Frustrating spins 1/2 on an 11-site fragment of the face-centred cubic lattice

All 11 sites have spin s = 1/2. H = Σ J Sᵢ·Sⱼ over 20 bonds:
J = 1 on 1–2, 1–3, 2–4, 2–6, 2–7, 3–5, 3–6, 3–8, 4–9, 5–10, 6–9, 6–10, 7–9, 8–10, 9–11, 10–11
J = x on 4–6, 5–6, 6–7, 6–8
As x rises from 0, bound the first point x* at which the ground state's total spin changes.

Bounds are rounded outwards (lower ones down, upper ones up), and the intercepts and slopes of the states' lines are rounded up. Percentages come from the printed bounds.

Write H = A + xB. For x ≤ 0, Lieb–Mattis applies to the sublattices {1,4…8,11} and {2,3,9,10}, of spins 7×1/2 = 7/2 and 4×1/2 = 2, so S = 3/2. Let E be the lowest energy with S = 3/2, and F that of the other 5 sectors. Certified diagonalization (<0.1 s) gives, at x = 0:
S | multiplets | energy ≥ | slope ⟨B⟩ ≤
1/2 | 132 | −5.170 | 0.356
3/2 | 165 | −5.804 | 0.909
5/2 | 110 | −4.204 | 0.891
7/2 | 44 | −2.038 | 0.853
9/2 | 10 | 0.633 | 0.700
The one sector left out has energy ≥ 3.999.

Split B into solvable pieces, with S(…) summing spins:
  S₆·S(4,5,7,8) ≥ −(1/2)×(2 + 1) = −1.5
So B ≥ −1.5. By Weyl, F ≥ −5.17 − 1.5x while E's state at x = 0 gives E ≤ −5.803 + 0.909x, so x* ≥ 0.633/2.409 ≥ 0.262.

E and F are concave, so they lie above their chords and below their states' lines ⟨A⟩ + x⟨B⟩. The spin holds while one of E's lines is under F's chords, and has changed once one of F's lines is under E's chords. A coarse scan first finds the spin changed at x = 1, so start there.
x = 1: E ≥ −5.006 with line −5.289 + 0.284x, and F ≥ −5.368 (S = 1/2) with line −3.979 − 1.387x.
  −5.803 + 0.909x minus F's chord is −0.633 at 0 and 0.474 at 1, so x* ≥ 1×0.633/1.107 ≥ 0.57.
  −3.979 − 1.387x minus E's chord is 1.825 at 0 and −0.36 at 1, so x* ≤ 1×1.825/2.185 ≤ 0.84.
x = 0.7: E ≥ −5.194 with line −5.748 + 0.794x, and F ≥ −4.958 (S = 1/2) with line −4.019 − 1.338x.
  [0, 0.7] is safe: at worst, at 0.7, −5.192 < −4.958.
  −5.748 + 0.794x minus F's chord is −0.2342 at 0.7 and 0.414 at 1, so x* ≥ 0.7 + 0.3×0.2342/0.6482 ≥ 0.808.
  −3.979 − 1.387x minus E's chord is 0.2441 at 0.7 and −0.36 at 1, so x* ≤ 0.7 + 0.3×0.2441/0.6041 ≤ 0.822.
x = 0.83: E ≥ −5.096 with line −5.6708 + 0.6926x, and F ≥ −5.1331 (S = 1/2) with line −3.999 − 1.3661x.
  −5.6708 + 0.6926x minus F's chord is −0.22798 at 0.7 and 0.037158 at 0.83, so x* ≥ 0.7 + 0.13×0.22798/0.265138 ≥ 0.8117.
  −3.999 − 1.3661x minus E's chord is 0.23873 at 0.7 and −0.036863 at 0.83, so x* ≤ 0.7 + 0.13×0.23873/0.275593 ≤ 0.8127.

So 0.8117 ≤ x* ≤ 0.8127. The width is 0.12% of the lower end, and Weyl's bound reached 32% of that end. To first order in x, S = 1/2 would cross at (−5.17 + 5.804)/(0.909 − 0.356) ≈ 1.15. Classical spins start to cant near 0.667. Further diagonalization finds a ground state with S = 1/2 at x = 0.815, 1, 1.5, 2, 3, 5 and 10.